Raising a lower bound with batches of operators: 5 electrons in 6 orbitals of BH⁻ at 2.35 Å

BH⁻, with its nuclei 2.35 Å apart along z. We keep 5 electrons in 6 localized ROHF/cc-pVDZ orbitals of the doublet, and freeze the other 2. Filled in the mean field: 1 = s(B), 2 = σ(B–H). Half filled: 3 = p(B). Empty: 4 = σ*(B–H), 5 = outer s(B), 6 = outer p(B). Outer orbitals lie beyond the valence shells.

Let a_p and b_p remove an up and a down electron from orbital p, and E_pq = a_p†a_q + b_p†b_q. Then H = Σ h_pq E_pq + ½ Σ (pq|rs) (E_pq E_rs − δ_qr E_ps) is defined by these rounded integrals, with h_pq = h_qp and (pq|rs) = (qp|rs) = (rs|pq). Any others are set to zero. That can drop small repulsion integrals, apart from their mean field, which we add to h. With that and the rounding, this H is only a model of the active space. Energies are in millihartree.
h11 = −1531, h22 = −1206, h33 = −1270, h44 = −1280, h55 = −695, h66 = −797, h12 = −72, h14 = −73, h15 = 208, h24 = −105, h25 = −53, h36 = 240, h45 = −34
(11|11) = 456, (11|22) = 233, (11|33) = 416, (11|44) = 403, (11|55) = 387, (11|66) = 378, (22|22) = 453, (22|33) = 233, (22|44) = 334, (22|55) = 213, (22|66) = 224, (33|33) = 417, (33|44) = 372, (33|55) = 359, (33|66) = 376, (44|44) = 442, (44|55) = 341, (44|66) = 344, (55|55) = 349, (55|66) = 335, (66|66) = 359
(12|12) = 12, (13|13) = 86, (14|14) = 71, (15|15) = 64, (16|16) = 30, (23|23) = 5, (24|24) = 86, (25|25) = 7, (26|26) = 5, (34|34) = 20, (35|35) = 33, (36|36) = 86, (45|45) = 19, (46|46) = 9, (56|56) = 56
(11|12) = −4, (11|14) = −17, (11|15) = −96, (11|24) = 80, (11|25) = 15, (11|36) = −118, (11|45) = 13, (22|12) = 18, (22|14) = 43, (22|15) = −18, (22|24) = −89, (22|25) = 9, (22|36) = −19, (22|45) = 24, (33|12) = 4, (33|14) = 8, (33|15) = −89, (33|24) = 67, (33|25) = 14, (33|36) = −106, (33|45) = 8, (44|12) = 14, (44|14) = 29, (44|15) = −79, (44|24) = 36, (44|25) = 15, (44|36) = −98, (44|45) = 16, (55|12) = −7, (55|14) = −23, (55|15) = −68, (55|24) = 60, (55|25) = 10, (55|36) = −90, (55|45) = 8, (66|15) = −83, (66|24) = 56, (66|25) = 13, (66|36) = −97, (66|45) = 11
(12|14) = 28, (12|25) = 4, (13|16) = −34, (13|23) = 4, (13|26) = 6, (13|34) = 10, (13|35) = −32, (13|56) = 65, (14|25) = 4, (14|45) = −7, (15|24) = −24, (15|25) = −8, (15|36) = 66, (15|45) = −15, (16|35) = 30, (16|56) = −26, (23|34) = 9, (24|25) = 8, (24|36) = −32, (24|45) = −6, (25|36) = −5, (25|45) = 7, (26|56) = 5, (34|35) = −4, (34|46) = −8, (34|56) = 5, (35|56) = −24, (36|45) = −8

E₀ is the lowest energy of this finite-basis H for 5 electrons with total spin 1/2. ⟨H⟩ is linear in the moments γ_pq = ⟨E_pq⟩ and Γ(pq|rs) = ⟨E_pq E_rs⟩ − δ_qr γ_ps, the spin-free one- and two-electron reduced density matrices (RDMs). As H is real, we can take the state to be real, with γ_pq = γ_qp and Γ(pq|rs) = Γ(rs|pq) = Γ(qp|sr). Minimizing ⟨H⟩ over all values of the moments that meet a chosen set of necessary conditions is a semidefinite program, and gives a lower bound (the variational 2-RDM method, or bootstrap).

Our operators are the excitations E_pq, the triplet excitations M_pq = √6 b_p†a_q, the singlet pairs S_pq = b_q a_p + b_p a_q, the triplet pairs T_pq = √6 a_q a_p, the hole pairs S† and T†, and c_p = √2 a_p and c†. The square roots only clear fractions. Averaging a state over all directions of its spin leaves γ and Γ unchanged, so we always do so, for trial states too. Then γ and Γ determine the averages of our operators' products.

The N-representability conditions that we impose are:
- Sum rules, two for the number of electrons and one for the total spin: Σ γ_pp = 5, Σ_r Γ(pq|rr) = 4γ_pq and Σ Γ(pq|qp) = −4.
- Box bounds: 0 ≤ γ_pp ≤ 2, 0 ≤ Γ(pp|qq) ≤ 4, and any other γ is within ±1 and Γ within ±2.
- ⟨A†A⟩ ≥ 0 for each single operator A above.
- The square O†O has ⟨O†O⟩ ≥ 0 for every real combination O of the operators in a chosen basis, so that their moment matrix ⟨A†B⟩ is positive semidefinite. It has a block for each type of operator, and the constant 1 counts as type E. Complete blocks give the P (S, T), Q (S†, T†) and G (E, M) conditions.

This H is small enough to diagonalize, so we do that first. To make a trial state, we take the main kets of the exact lowest state, and optimize and round their amplitudes. This trial state, which we don't normalize, gives an upper bound. In its kets, pq creates the singlet pair a_p†b_q† + a_q†b_p†, pp creates a_p†b_p†, and a lone p creates a_p†.
ψ = 100|11 22 3⟩ − 15|11 44 3⟩ + 9|11 24 3⟩ − 9|22 44 3⟩ + 5|11 34 2⟩ + 4|11 24 6⟩ − 4|22 33 6⟩ − 4|22 35 1⟩ − 4|22 55 3⟩ − 3|15 22 6⟩ + 3|22 56 1⟩ − 2|11 44 6⟩ − 2|12 44 3⟩ − 2|13 22 4⟩ + 2|15 24 3⟩ − 2|22 66 3⟩ − |15 44 3⟩
Its energy is U ≈ −3756.385, and its correlation energy, counted from its first ket, is 36. The orbitals hold 1.97, 1.94, 0.99, 0.08, 0.01 and 0.01 electrons. By the gap we mean U minus the lower bound, and by a gain or loss a rise or fall of the lower bound. We also solve with complete blocks beforehand, and use that bound and E₀ to judge our progress and decide when to stop.

We start with these operators in the basis:
Complete blocks: E, M
The bound is then −3800.9.

For a large molecule, one solve for each operator is too slow, so here we add batches of up to 7. A candidate is an operator or small group that would give its block a negative eigenvalue at the minimizer, and its square is that of the lowest eigenvector. In each round we shortlist up to 80 candidates, by cheap estimates that use ψ. Choices are made before rounding, and ties or very near ties are broken arbitrarily. Gains, losses and computed bounds follow from the rounded gaps, so a very small gain or loss shows as zero. Moments, matrix entries, weights and other diagnostics are each rounded from unrounded values, so they can disagree in the last digits, or show as zero when small. Numbers are computed in floating point unless they are called proved. Proved bounds are rounded outwards, and the windows between them come from the printed numbers, as do percentages. By the minimizer we mean the optimal moments, taken near their analytic centre if they aren't unique.

If a square averages to −v at the minimizer, forcing it up to zero should raise the bound by about kv²/2, where k is its stiffness. A new operator often gains more than that, since it allows other squares too. One extra solve gives the stiffness of every square: 1/k = gᵀ(∇²Φ)⁻¹g, where g is the gradient of that average with respect to the independent moments, and Φ = −μ Σ log det is the interior-point solver's barrier, summed over the blocks and scalar inequalities, at the central path's point with μ = gap/200.

Candidates can overlap, if they push the minimizer the same way. With C_ij = g_iᵀ(∇²Φ)⁻¹g_j, the overlap of two is C_ij/√(C_ii C_jj), and a batch's joint estimate is the maximum of w·v − wᵀCw/2 over weights w ≥ 0. We fill batches in several ways: by violation per operator, by estimate per operator, by whatever adds most to the joint estimate per operator, and by estimate within each of the two most promising blocks, if that gives a full batch that is new. To offset the factors √6, we divide the violations in blocks M, T and T† by 3 before comparing them. We then solve again for each batch and keep the best. The gains of single candidates and pairs are shown only for comparison, and the pairs are mostly those with the lowest and highest overlaps.

The dual solution is a certificate: it writes ⟨H⟩ as the bound plus nonnegative terms, such as weighted squares. A term's slack is its value in ψ, so the slacks add up to the gap and show where the bound, or ψ, falls short. In a tight certificate, an operator's square can therefore have a large weight only if the operator nearly annihilates ψ. A certificate's split into squares isn't unique, so squares that we quote in different places can come from different splits.

Round 1. The gap is 44.5.
Slack in each block or other part of the certificate, leaving out any that rounds to zero: single operators 1.2, E 27.7, M 15.6.
Terms with most slack, taking at most one from each block: the square of E13 + 0.8 E56 + 0.75 E65 − 0.59 E35 + … with weight 93 has 8; the square of M13 − 0.82 M16 − 0.71 M35 + 0.54 M56 + … with weight 16 has 3.9.
The off-diagonal moments that lower the minimizer's energy most, relative to ψ, are Γ(13|13) = −0.26 (0.00 in ψ; coefficient 86 in ⟨H⟩, counting every term with this moment), Γ(14|14) = −0.44 (−0.17 in ψ; coefficient 71 in ⟨H⟩) and γ15 = 0.010 (0.044 in ψ; coefficient 416 in ⟨H⟩).
The candidates in any of the batches:
add | lowest eigenvector of the enlarged matrix | eigenvalue −v | eigenvector's square in ψ | k | kv²/2 | gain
S11, S33, S44 | 0.7 S44 + 0.7 S33 + 0.2 S11 | −0.43 | 0.16 | 28 | 2.6 | 2.0
S33, S66 | 0.8 S66 + 0.6 S33 | −0.17 | 0.003 | 150 | 2.2 | 2.5
S11†, S33†, S44† | 0.7 S11† + 0.7 S33† + 0.2 S44† | −0.59 | 0.12 | 80 | 14 | 9.5
T16, T35 | 0.7 T35 + 0.7 T16 | −0.034 | 0.0018 | 1000 | 0.6 | 1.9
Some pairs of them:
one | other | overlap | gain from both
S11, S33, S44 | S11†, S33†, S44† | 0.44 | 9.5
S33, S66 | S11†, S33†, S44† | −0.20 | 13.4
S33, S66 | T16, T35 | −0.02 | 3.4
S11†, S33†, S44† | T16, T35 | −0.24 | 12.7
The batches:
filled by | candidates | sum of estimates | joint estimate | gain
most violated | S11†, S33†, S44†; S11, S33, S44 | 16.6 | 14 | 9.5
highest estimates | S11†, S33†, S44†; S33, S66; T16, T35 | 16.8 | 22 | 15.1
best joint estimate | S11†, S33†, S44†; S33, S66; T16, T35 | 16.8 | 22 | 15.1
We keep S33, S66, S11†, S33†, S44†, T16 and T35. The new certificate has S33 in the square of S66 + 0.52 S33, with weight 18, and its cross terms with S33 supply 38 of the coefficient 86 of Γ(36|36) in ⟨H⟩.

Round 2. The gap is 29.39.
Slack by part: single operators 0.8, E 18.1, M 7.9, S† 2.4, T 0.2.
The candidates in any of the batches:
add | eigenvector | −v | in ψ | k | kv²/2 | gain
S11, S22, S44 | 0.7 S44 + 0.6 S66 + 0.3 S33 + 0.2 S22 + … | −0.17 | 0.075 | 48 | 0.69 | 1.22
S22 | 0.9 S66 + 0.5 S33 + 0.09 S22 | −0.028 | 0.034 | 440 | 0.17 | 0.35
S55 | 0.8 S55 + 0.6 S33 + 0.3 S66 | −0.10 | 0.007 | 97 | 0.49 | 0.55
S12† | 0.8 S11† + 0.5 S33† + 0.4 S12† + 0.2 S44† | −0.012 | 0.053 | 180 | 0.01 | 0.06
S14† | 0.7 S14† − 0.7 S11† − 0.3 S33† − 0.1 S44† | −0.018 | 0.040 | 610 | 0.10 | 0.25
S22† | 0.8 S22† + 0.5 S33† + 0.3 S11† + 0.2 S44† | −0.30 | 0.032 | 18 | 0.81 | 3.93
S24† | 0.6 S24† + 0.6 S11† + 0.4 S33† + 0.2 S44† | −0.073 | 0.038 | 150 | 0.40 | 0.88
S36† | 0.9 S11† + 0.2 S33† + 0.2 S44† − 0.1 S36† | −0.012 | 0.061 | 980 | 0.07 | 0.31
S55† | 0.9 S11† + 0.4 S33† + 0.2 S44† + 0.08 S55† | −0.027 | 0.065 | 1700 | 0.62 | 0.89
S66† | 0.9 S11† + 0.4 S33† + 0.2 S44† + 0.04 S66† | −0.0077 | 0.063 | 2600 | 0.08 | 0.25
T13 | 0.7 T16 + 0.7 T35 − 0.05 T13 | −0.0064 | 0.0082 | 5900 | 0.12 | 0.30
T15, T36 | 0.7 T15 + 0.7 T36 | −0.039 | 0.0001 | 1900 | 1.4 | 2.79
T26 | 0.7 T35 + 0.7 T16 − 0.3 T26 | −0.0037 | 0.0041 | 1600 | 0.01 | 0.07
T34 | 0.7 T16 + 0.7 T35 + 0.05 T34 | −0.00088 | 0.0022 | 15000 | 0.01 | 0.05
T46 | 0.7 T16 + 0.7 T35 − 0.06 T46 | −0.00016 | 0.0020 | 17000 | <0.01 | 0.01
T56 | 0.7 T16 + 0.7 T35 + 0.2 T56 | −0.00034 | 0.0020 | 9400 | <0.01 | 0.01
Some pairs of them:
one | other | overlap | gain from both
S24† | S36† | −0.26 | 1.38
S55† | S66† | 0.56 | 1.16
T15, T36 | T34 | −0.04 | 2.87
T34 | T46 | 0.72 | 0.05
The batches:
filled by | candidates | sum of estimates | joint estimate | gain
most violated | S22†; S55; S24†; S11, S22, S44; S55† | 3.01 | 2.6 | 9.75
highest estimates | S22†; T15, T36; S55†; S55; S24†; S22 | 3.89 | 3.6 | 10.29
best joint estimate | S22†; T15, T36; S24†; S55†; T13; S36† | 3.42 | 3.8 | 10.99
block S† only | S22†; S55†; S24†; S14†; S66†; S36†; S12† | 2.09 | 2.3 | 8.72
block T only | T15, T36; T13; T26; T34; T56; T46 | 1.54 | 1.6 | 3.38
We keep S22†, S24†, S36†, S55†, T13, T15 and T36.

Round 3. The gap is 18.40.
Terms with most slack: the square of E15 + 0.91 E36 + 0.56 E22 − 0.76 + … with weight 139 has 3.6; the square of S11† + 0.58 S22† + 0.41 S33† + 0.26 S44† + … with weight 41 has 1.4.
Off the diagonal, the energy is lowered most by γ15 = 0.018 (0.044 in ψ; coefficient 416 in ⟨H⟩), Γ(14|14) = −0.26 (−0.17 in ψ; coefficient 71 in ⟨H⟩) and Γ(15|36) = −0.13 (−0.08 in ψ; coefficient 132 in ⟨H⟩).
The candidates in any of the batches:
add | eigenvector | −v | in ψ | k | kv²/2 | gain
S11, S22, S44 | 0.7 S44 + 0.5 S66 + 0.4 S33 + 0.2 S22 + … | −0.13 | 0.020 | 64 | 0.54 | 1.09
S11, S22, S44, S55 | 0.7 S44 + 0.5 S66 + 0.4 S33 + 0.4 S55 + … | −0.15 | 0.021 | 69 | 0.78 | 1.49
S13, S56 | S56 + 0.2 S13 | −0.022 | 0.0082 | 1000 | 0.24 | 0.29
S24 | 0.7 S66 + 0.6 S33 − 0.4 S24 | −0.011 | 0.011 | 310 | 0.02 | 0.06
S12† | 0.7 S33† + 0.6 S12† − 0.3 S24† − 0.2 S22† + … | −0.038 | 0.024 | 49 | 0.04 | 0.09
S14† | 0.6 S33† − 0.5 S14† − 0.5 S24† − 0.2 S22† + … | −0.012 | 0.022 | 420 | 0.03 | 0.11
S66† | 0.8 S22† + 0.6 S11† + 0.2 S44† + 0.08 S66† + … | −0.023 | 0.030 | 850 | 0.22 | 0.59
Some pairs of them:
one | other | overlap | gain from both
S11, S22, S44 | S66† | 0.28 | 1.24
S24 | S66† | −0.18 | 0.70
S12† | S14† | 0.34 | 0.18
S14† | S66† | −0.03 | 0.70
The batches:
filled by | candidates | sum of estimates | joint estimate | gain
most violated | S11, S22, S44; S12†; S66†; S14†; S24 | 0.85 | 0.72 | 1.45
highest estimates | S66†; S11, S22, S44, S55; S13, S56 | 1.24 | 1.3 | 2.21
best joint estimate | S66†; S11, S22, S44, S55; S13, S56 | 1.24 | 1.3 | 2.21
block S only | S11, S22, S44, S55; S13, S56; S24 | 1.04 | 1.2 | 2.13
We keep S11, S13, S22, S44, S55, S56 and S66†.

Round 4. The gap is 16.19.
Slack by part: single operators 0.2, E 9.5, M 4.2, S 0.6, S† 1.2, T 0.5.
The candidates in any of the batches:
add | eigenvector | −v | in ψ | k | kv²/2 | gain
S12 | 0.7 S55 + 0.4 S44 − 0.4 S66 − 0.06 S12 + … | −0.0069 | 0.0083 | 920 | 0.02 | 0.07
S15 | 0.7 S44 − 0.6 S15 − 0.4 S66 − 0.2 S33 + … | −0.0065 | 0.010 | 1500 | 0.03 | 0.08
S24 | 0.7 S55 + 0.6 S24 − 0.3 S33 − 0.2 S66 + … | −0.022 | 0.010 | 280 | 0.07 | 0.12
S35 | 0.7 S56 − 0.6 S35 + 0.2 S13 | −0.013 | 0.0058 | 2700 | 0.23 | 0.57
S36 | 0.7 S44 − 0.6 S36 + 0.3 S55 + 0.1 S66 + … | −0.024 | 0.010 | 650 | 0.19 | 0.45
S45 | 0.8 S45 − 0.4 S33 − 0.3 S66 + 0.3 S44 + … | −0.028 | 0.0055 | 150 | 0.06 | 0.19
S46 | 0.8 S56 + 0.6 S46 + 0.2 S13 | −0.0087 | 0.0086 | 1800 | 0.07 | 0.15
S12† | 0.7 S33† + 0.6 S12† − 0.2 S24† + 0.1 S11† + … | −0.047 | 0.024 | 49 | 0.05 | 0.12
S14† | 0.6 S14† − 0.6 S33† + 0.6 S24† + 0.1 S22† + … | −0.016 | 0.020 | 490 | 0.06 | 0.25
S15† | 0.8 S24† − 0.5 S33† − 0.4 S15† + 0.2 S11† + … | −0.010 | 0.018 | 550 | 0.03 | 0.22
T12 | 0.7 T36 + 0.7 T15 + 0.024 T12 | −0.0032 | 0.0035 | 11000 | 0.06 | 0.15
T23 | 0.7 T16 + 0.7 T35 − 0.03 T13 − 0.009 T23 | −0.00022 | 0.0043 | 41000 | <0.01 | 0.01
T24 | 0.9 T36 + 0.3 T24 + 0.2 T15 | −0.0047 | 0.0078 | 930 | 0.01 | 0.05
T25 | 0.8 T15 − 0.5 T25 + 0.4 T36 | −0.0094 | 0.0091 | 1600 | 0.07 | 0.27
T26 | 0.7 T16 + 0.5 T35 − 0.5 T26 + … | −0.0057 | 0.011 | 1100 | 0.02 | 0.08
T45 | 0.7 T15 − 0.6 T36 − 0.4 T45 | −0.0033 | 0.011 | 1200 | 0.01 | 0.02
T56 | 0.7 T16 + 0.7 T35 − 0.1 T56 − 0.03 T13 | −0.00039 | 0.0039 | 20000 | <0.01 | 0.02
Some pairs of them:
one | other | overlap | gain from both
S15 | S35 | 0.11 | 0.68
S35 | T45 | −0.20 | 0.62
S14† | S15† | 0.66 | 0.53
T23 | T56 | 0.56 | 0.03
The batches:
filled by | candidates | sum of estimates | joint estimate | gain
most violated | S12†; S45; S36; S24; S14†; S35; S15† | 0.69 | 0.66 | 1.75
highest estimates | S35; S36; T25; S14†; S24; S46; T12 | 0.75 | 0.66 | 1.65
best joint estimate | S35; S36; S45; S12†; T12; T26; T25 | 0.68 | 0.82 | 1.96
block S only | S35; S36; S24; S46; S45; S15; S12 | 0.67 | 0.61 | 1.88
block T only | T25; T12; T26; T24; T45; T56; T23 | 0.17 | 0.16 | 0.70
We keep S35, S36, S45, S12†, T12, T25 and T26. Since S35 takes an electron from the nearly empty outer s(B), it nearly annihilates ψ, and its square averages to only 0.0084 there. The new certificate has S35 in the square of S56 − 0.58 S35 + 0.2 S13, with weight 76, and its cross terms with S35 supply −88 of the coefficient −180 of Γ(36|55) in ⟨H⟩.

Round 5. The gap is 14.23.
The candidates in any of the batches:
add | eigenvector | −v | in ψ | k | kv²/2 | gain
S12 | 0.7 S55 + 0.5 S44 − 0.3 S36 − 0.06 S12 + … | −0.0071 | 0.0087 | 1300 | 0.03 | 0.12
S15 | 0.6 S15 − 0.6 S44 − 0.4 S45 − 0.3 S66 + … | −0.0088 | 0.0065 | 2300 | 0.09 | 0.21
S23, S26, S34, S46 | 0.7 S46 − 0.6 S34 − 0.4 S26 − 0.1 S56 + … | −0.023 | 0.011 | 960 | 0.25 | 0.46
S23, S34, S46 | 0.8 S46 − 0.5 S34 − 0.1 S23 − 0.06 S56 + … | −0.019 | 0.011 | 880 | 0.16 | 0.35
S24 | 0.7 S55 + 0.5 S24 − 0.4 S45 − 0.2 S33 + … | −0.012 | 0.0092 | 350 | 0.03 | 0.06
S25 | 0.6 S25 + 0.5 S66 + 0.4 S45 + 0.3 S55 + … | −0.0083 | 0.0086 | 990 | 0.03 | 0.09
S13†, S34†, S35†, S56† | S13† + 0.08 S34† − 0.08 S35† + 0.06 S56† | −0.022 | 0.017 | 3500 | 0.85 | 0.59
S15† | 0.8 S24† + 0.5 S11† − 0.3 S15† − 0.2 S22† + … | −0.0045 | 0.0079 | 4400 | 0.04 | 0.18
S25† | 0.7 S11† + 0.6 S24† + 0.2 S33† + 0.1 S25† + … | −0.0013 | 0.0095 | 13000 | 0.01 | 0.05
S45† | 0.7 S22† − 0.6 S24† − 0.2 S33† + 0.03 S45† + … | −0.0018 | 0.0054 | 12000 | 0.02 | 0.10
Some pairs of them:
one | other | overlap | gain from both
S12 | S13†, S34†, S35†, S56† | −0.02 | 0.68
S23, S26, S34, S46 | S15† | −0.08 | 0.66
S25 | S25† | 0.17 | 0.12
S15† | S25† | 0.37 | 0.21
The batches:
filled by | candidates | sum of estimates | joint estimate | gain
most violated | S24; S15; S25; S12; S23, S34, S46 | 0.34 | 0.31 | 1.01
highest estimates | S13†, S34†, S35†, S56†; S15; S15†; S25 | 1.01 | 1.0 | 1.19
best joint estimate | S13†, S34†, S35†, S56†; S15; S15†; S12 | 1.01 | 1.1 | 1.19
block S† only | S13†, S34†, S35†, S56†; S15†; S45†; S25† | 0.92 | 0.89 | 0.87
block S only | S15; S23, S26, S34, S46; S25; S12 | 0.40 | 0.42 | 0.92
We keep S12, S15, S13†, S15†, S34†, S35† and S56†.

With 35 operators added, the bound is −3769.43 and the gap is 13.04. We stop here, because little is left to gain in this way.

To judge what completing one block would gain, we can add up kv²/2 over the negative eigenvectors that it would have at the last minimizer:
block | lowest eigenvalue | Σ kv²/2 | gain
S | −0.021 | 0.38 | 0.80
S† | −0.0049 | 0.04 | 0.25
T | −0.012 | 0.05 | 0.15
T† | 0.0083 | 0 | 0.00
Completing every block, which gives all of P, Q and G, would leave a gap of 11.87. Adding the T1 and T2 conditions as well, ⟨O†O + OO†⟩ ≥ 0 for every cubic O, would leave 3.11.

The sum-of-squares certificate for the conditions that we chose, rounded to rational numbers and verified in exact arithmetic, proves E₀ ≥ −3769.43. These are some of its main squares:
weight | operator | slack
177 | E15 + 0.71 E36 + 0.3 E22 − 0.41 + … | 1.9
63 | S11† + 0.33 S24† + 0.28 S33† + 0.25 S22† + … | 0.8
58 | E14 + 0.65 E22 + 0.47 E44 − 1.2 + … | 0.9
53 | S22† − 0.88 S24† + 0.17 S15† + 0.11 S44† + … | 0.2
49 | E24 − 0.43 E36 − 0.43 E22 + 0.51 + … | 0.6
16 | M24 + 0.39 M22 + 0.28 M14 + 0.25 M44 + … | 0.4
Since E15 takes an electron from the nearly empty outer s(B), it nearly annihilates ψ, and its square averages to only 0.016 there.
To see why S22† and S44† go together, note that S22†|11 44 3⟩ = S44†|11 22 3⟩. These kets have amplitudes −15 and 100 in ψ, so they cancel in S22† + 0.15 S44†. Its square averages to 0.0028 in ψ, against 0.087 for S22† alone.

With the trial state, we have proved −3769.43 ≤ E₀ ≤ −3756.38, a window of 13.05, or 36% of ψ's correlation energy. Our earlier diagonalization gave E₀ ≈ −3758.09, so the lower bound is off by 11.34 and the upper by 1.71.